A strict-correlation bound on the ground state of six electrons hopping on 7 sites of a simple cubic lattice

A finite lattice model has six spin-½ electrons, at most two per site. The sites are A (1,0,0), B (0,1,0), C (1,1,0), D (0,2,0), E (1,2,0), F (1,3,0), G (1,3,1). The screened pair energy 200 exp(−r/5)/r is rounded to w = 164, 107, 82, 67, 57, 50, 37, 34 at squared distances r² = 1, 2, 3, 4, 5, 6, 9, 10. A pair on one site has w = 250. A trap 49r² around E gives the rounded site energies v = A 196, B 98, C 49, D 49, E 0, F 49, G 98. With n_i counting the particles on site i, the Hamiltonian is Ĥ = T + Σ v_i n_i + W, where W is the total repulsion and T hops with amplitude −t = −8 along the bonds AC, BC, BD, CE, DE, EF, FG. E₀ is its lowest eigenvalue.

Bounds are rounded outwards (lower ones down, upper ones up). Gaps come from the printed numbers.

The pair energies are
    A   B   C   D   E   F   G
A 250 107 164  57  67  37  34
B     250 164 164 107  57  50
C         250 107 164  67  57
D             250 164 107  82
E                 250 164 107
F                     250 164
G                         250

Upper bounds. Without hopping, the best configuration (list of occupied sites) is ABCDFG, with repulsion 1418 and site energy 539, so E₀ ≤ 1957. A trial vector from diagonalizing 1225 states of least |S_z| gives E₀ ≤ 1936.26, with ⟨n⟩ = A 1.01, B 0.80, C 0.76, D 1.13, E 0.30, F 0.99, G 1.01. Gaps are relative to the 20.74 that hopping gains.

Lower bounds. For any potential u, Ĥ = (T + Σ (v_i + u_i) n_i) + (W − Σ u_i n_i). The first part describes free fermions, and is at least the sum of its lowest filled levels, which are rounded down here. The second is classical, and is at least its minimum over the 357 configurations.
1. Take u = 0. The filled levels sum to −2·3.73 + 2·47.10 + 2·48.78 = 184.30. The classical minimum is 1344, at AABDFG. So E₀ ≥ 1528.30 (gap 1967%).
2. Take u = −v, which leaves bare hopping. The filled levels sum to −2·18.22 − 2·9.49 − 2·5.14 = −65.70. The classical minimum is 1418 + 539 = 1957, at ABCDFG. So E₀ ≥ 1891.30 (gap 217%).
3. Take the mean field of the trial occupations, Σ_{j≠i} w_ij ⟨n_j⟩ + 125⟨n_i⟩, rounded and shifted: u = (0, 165, 194, 157, 279, 101, 39). The filled levels sum to 2·133.10 + 2·153.38 + 2·194.62 = 962.20. The classical minimum is 1624 − 927 = 697, at ABBEEG. So E₀ ≥ 1659.20 (gap 1336%).
4. Maximize over u, which is Kohn–Sham theory with the strictly correlated functional, and round: u = (0, 89, 152, 141, 202, 137, 87). The filled levels sum to 2·174.56 + 2·177.81 + 2·190.08 = 1084.90. The classical minimum is 1418 − 606 = 812, at ABCDFG (tied with ABDEFG). So E₀ ≥ 1896.90 (gap 190%).

Before u is rounded, mixtures of the free ground states and of the classical minima share one density, A 1.00, B 1.00, C 0.74, D 1.00, E 0.26, F 1.00, G 1.00 (uncertified). The gap of 39.36 has two sources: the trial vector lies 29.75 above step 4's sum of levels and 9.61 above its classical minimum. Eight of the vector's likeliest configurations are
configuration | repulsion W | Σu | W − Σu above its minimum | probability
ABCDFG | 1418 | 606 | 0 | 0.501
ABDEFG | 1468 | 656 | 0 | 0.217
ACDDFG | 1479 | 658 | 9 | 0.143
ACDEFG | 1542 | 719 | 11 | 0.033
ABCEFG | 1510 | 667 | 31 | 0.013
ACCDFG | 1521 | 669 | 40 | 0.011
ABDEGG | 1462 | 606 | 44 | 0.010
AABDFG | 1344 | 454 | 78 | 0.0096

Changing the hopping, with u optimized anew and each gap relative to that hopping's gain:
t | E₀ ≥, with u = 0 | E₀ ≥, best u | E₀ ≤ | gap
3 | 1538.2 | 1934.65 | 1952.29 | 375%
8 | 1528.3 | 1896.90 | 1936.26 | 190%
10 | 1522.1 | 1881.93 | 1927.76 | 157%
30 | 1421.7 | 1727.11 | 1807.76 | 54%
100 | 922.3 | 1166.70 | 1275.99 | 16%
300 | −673.3 | −453.49 | −339.39 | 5.0%